Ground-state bootstrap of coupled anharmonic modes

On the whole of ℝ², with ħ = 1, H = ½(p_x² + p_y²) + V and
  V = 0.1x⁴ − y² + 0.5y⁴ − 0.1x²y² − xy.
Bound the ground energy E₀ on both sides.

Bounds, including derived ones, are rounded outwards (lower ones down, upper ones up). Widths, growth factors and percentages come from the printed numbers.

The ground state is invariant under (x, y) → (−x, −y). The partial derivatives of V are
  V_x = 0.4x³ − 0.2xy² − y
  V_y = −0.2x²y + 2y³ − x − 2y
Stationarity, ⟨[H, O]⟩ = 0, gives
  O = xp_x: ⟨p_x²⟩ = 0.4⟨x⁴⟩ − 0.2⟨x²y²⟩ − ⟨xy⟩
  O = yp_y: ⟨p_y²⟩ = −0.2⟨x²y²⟩ + 2⟨y⁴⟩ − ⟨xy⟩ − 2⟨y²⟩
  O = xp_y − yp_x: −0.6⟨x³y⟩ + 2.2⟨xy³⟩ − ⟨x²⟩ − 2⟨xy⟩ + ⟨y²⟩ = 0
So E₀ = ⟨ε⟩, with ε = 0.3x⁴ − 0.3x²y² + 1.5y⁴ − 2xy − 2y².

Every state has ⟨O†O⟩ ≥ 0, and the ground state also has ⟨O†[H, O]⟩ ≥ 0, as O cannot lower its energy. For O = ∂_x + W, with a polynomial W, these are ⟨P⟩ ≥ 0 and ⟨N⟩ ≥ 0, where
  P = xV_x + W² − W_x, N = ½V_xx − 2WV_x + 0.5|∇W|², and likewise in the other variables.

From below:
  O = ∂_x + 0.6x − 0.6y: P₁ = 0.4x⁴ − 0.2x²y² + 0.36x² − 1.72xy + 0.36y² − 0.6
  O = ∂_y − 0.6x + 0.9y: P₂ = −0.2x²y² + 2y⁴ + 0.36x² − 2.08xy − 1.19y² − 0.9
  ε − 0.5P₁ − 0.5P₂ = 0.1x⁴ − 0.1x²y² + 0.5y⁴ − 0.36x² − 0.1xy − 1.585y² + 0.75
This equals −1.5 + Σ vᵀGv, where the positive pivots of G's Gaussian elimination show that it is a sum of squares:
  v = (y², x², 1), G = [0.5, −0.05, −0.825; −0.05, 0.1, −0.201; −0.825, −0.201, 2.25], pivots ≈ 0.50, 0.095, 0.043
  v = (y, x), G = [0.065, −0.05; −0.05, 0.042], pivots ≈ 0.065, 0.0035
Hence E₀ ≥ −1.5.

From above:
  O = ∂_x + 1.2x − 0.293y: N₃ = −0.96x⁴ + 0.2344x³y + 0.48x²y² − 0.1172xy³ + 0.6x² + 2.4xy − 0.686y² + 0.7629245
  O = ∂_y − 0.293x + 1.37y: N₄ = −0.1172x³y + 0.548x²y² + 1.172xy³ − 5.48y⁴ − 0.686x² + 1.568xy + 8.48y² − 0.0186255
  −ε − 0.4N₃ − 0.4N₄ = 0.084x⁴ − 0.04688x³y − 0.1112x²y² − 0.42192xy³ + 0.692y⁴ + 0.0344x² + 0.4128xy − 1.1176y² − 0.2977196
This equals −1.06 + vᵀGv:
  v = (y², xy, x², 1), G = [0.692, −0.21096, −0.124, −0.5588; −0.21096, 0.1368, −0.02344, 0.2064; −0.124, −0.02344, 0.084, 0.0172; −0.5588, 0.2064, 0.0172, 0.7622804], pivots ≈ 0.69, 0.072, 0.010, 0.019
Hence E₀ ≤ 1.06.

Give weight 1 to x and y and weight 2 to each momentum. Both conditions, for all O up to a total weight, and stationarity, for products of two such O, form a semidefinite program in the moments. Its least and greatest ⟨H⟩ bound E₀, and its duals are checked exactly. The width between the bounds is relative to the zero-point energy, E₀ − min V ≈ 2.03.

constraints | free moments | lower | upper | width | seconds
⟨V⟩ with position moments only | 8 | −2.1530 | none | — | 0.02
weight 2, without ⟨O†[H, O]⟩ ≥ 0 | 7 | −1.41 | none | — | 0.02
weight 2 (8 operators) | 7 | −1.41 | 0.44 | 0.91 | 0.04
weight 3 (16 operators) | 15 | −0.201 | 0.23 | 0.21 | 0.06
weight 4 (30 operators) | 24 | −0.1234 | −0.064 | 0.029 | 0.1
weight 5 (50 operators) | 39 | −0.11984 | −0.1117 | 0.0040 | 0.4
weight 6 (80 operators) | 55 | −0.1197252 | −0.119709 | 8.0×10⁻⁶ | 2
weight 7 (120 operators) | 79 | −0.11972338 | −0.11972334 | 2.0×10⁻⁸ | 9

Trial states give E₀ ≤ −0.004 (Hartree product) and E₀ ≤ −0.11972335 (44 oscillator states a variable). The bootstrap's upper bound passes the first at weight 4.

With constraints left out at weight 5, each bound's distance from the opposite end of the best interval, [−0.11972338, −0.11972335], grows by the factor in brackets:

restriction | lower | upper
no product of two momenta | −0.1220 (×20) | −0.066 (×6.7)
⟨O†[H, O]⟩ ≥ 0 only to weight 4, stationarity kept | −0.1234 (×32) | −0.064 (×6.9)
⟨O†O⟩ only to weight 4 | −0.12025 (×4.5) | −0.084 (×4.5)
no O of weight 5 acts on x | −0.1215 (×15) | −0.073 (×5.8)
no O of weight 5 acts on y | −0.1228 (×26) | −0.072 (×5.9)

The same constraints bound other means. The further columns are uncertified.

mean of | certified at weight 5 | a loose optimum at weight 2, without ⟨O†[H, O]⟩ ≥ 0 | Hartree product state
x² | [1.805, 1.842] | 2.96 | 2.06
y² | [1.240, 1.259] | 1.94 | 1.38
xy | [1.226, 1.257] | 2.04 | 1.39
x⁴ | [5.80, 5.96] | 8.73 | 6.68
p_x² | [0.553, 0.572] | 0.31 | 0.71

The covariance of x and y is in [1.226, 1.257], so they are correlated. A Gaussian with variances 0.33 and 0.2, centred at (−1.3, −1.1), gives E₀ ≤ 0.050, above the best upper bound by 8.4% of the zero-point energy. The harmonic approximation min V + ½Σω, with min V ≈ −2.153 and ω ≈ 1.61, 3.09, gives 0.197, which is provably too high.